Three spinless fermions in a triple well, in one dimension

Three spinless fermions (ħ = m = 1) move in the continuum on the whole line, in the potential v(x) = −4 exp(−(x + 2.5)²) − 5 exp(−x²) − 4 exp(−(x − 2.5)²). They have the Gaussian repulsion w(r) = 0.5 exp(−4r²). E is the lowest level, and E′ the second level.

Bounds, including those on v and orbital energies, are rounded outwards (lower ones down, upper ones up). Gaps come from the printed numbers.

Cutting the line at ±7 with Neumann conditions can only lower E, and v ≥ −0.001 outside. With one, two or three particles out there, their repulsion dropped and the rest bounded as below, the energy is at least −6.576 − 0.001 = −6.577, −3.710 − 2 × 0.001 = −3.712 or −3 × 0.001 = −0.003. So a lower bound for |x| < 7 holds on the whole line, up to −6.577.

Inside the cuts, orbitals 1 to 5 have energies of at least −3.70977, −2.86819, −2.81999, −1.65094, −0.95527. Dropping w gives E ≥ −3.70977 − 2.86819 − 2.81999 = −9.39795.

A preliminary trial state gives E ≤ −9.39. Bazley's inequality w ≥ P[P(w + c)⁻¹P]⁻¹P − c holds for any projection P and shift c > 0. If P keeps the orbital products with energy under the cutoff −9.39 + 3c, all others stay at or above −9.39, and a finite matrix gives the bound. Projected singly, the pairs in the orbitals (1,2,3), even or odd under exchange, would trade means for harmonic means:
pair | number | ⟨w⟩ | 1/⟨1/(w + 0.3)⟩ − 0.3
(1,2) odd | 1 | 0.0078 − 0.0052 ≈ 0.0026 | 0.0018
(1,3) odd | 1 | 0.0100 − 0.0085 ≈ 0.0015 | 0.0011
(2,3) odd | 1 | 0.10522 − 0.10497 ≈ 0.00025 | 0.00017
First order is about −9.39795 + 0.0026 + 0.0015 + 0.00025 ≈ −9.3936. The cutoff −8.49 keeps one state and gives −9.395. The best trial state's main configurations in the first eight orbitals have these uncertified weights.
orbitals | energy | in that matrix's lowest state | in the best trial state
(1,2,3) | −3.70977 − 2.86819 − 2.81999 = −9.39795 | 1.0000 | 0.9999
all others | – | under 0.0005 | 0.0001

Rayleigh–Ritz with walls at ±7 gives upper bounds, and gaps are relative to w's effect, 0.00424.
c | cutoff | Neumann states | lower | upper | gap | time
0.3 | −8.49 | 1 | −9.3950 | −9.3935 | 35% | 40 ms
0.5 | −7.89 | 3 | −9.39455 | −9.39363 | 22% | 40 ms
1 | −6.39 | 13 | −9.39415 | −9.39364 | 12% | 40 ms
2 | −3.39 | 73 | −9.39390 | −9.39366 | 5.7% | 60 ms
3 | −0.39 | 219 | −9.39381 | −9.39368 | 3.1% | 80 ms
7 | 11.61 | 1418 | −9.393723 | −9.393706 | 0.40% | 1.2 s
So −9.393723 ≤ E ≤ −9.393706. Removing particles in turn leaves two particles in [−6.57546, −6.57545], costing 2.818246 to 2.818273, then one particle in [−3.70977, −3.70976], costing 2.86568 to 2.86570.

The same method encloses the other states.
state | bound without w (inside the cuts) | main orbitals and weight | lower | upper | minus E
second level | −8.22890 | (1,2,4), over 99% | −8.18767 | −8.18749 | [1.206036, 1.206233]
third level | −8.18070 | (1,3,4), over 99% | −8.13834 | −8.13815 | [1.255366, 1.255573]

Other repulsions give:
w | E | E′ − E
0.05 exp(−4r²) | [−9.39751, −9.39750] | [1.17283, 1.17287]
0.125 exp(−4r²) | [−9.39687, −9.39685] | [1.17844, 1.17855]
0.25 exp(−4r²) | [−9.39582, −9.39578] | [1.18759, 1.18796]
0.75 exp(−4r²) | [−9.39190, −9.39163] | [1.22193, 1.22480]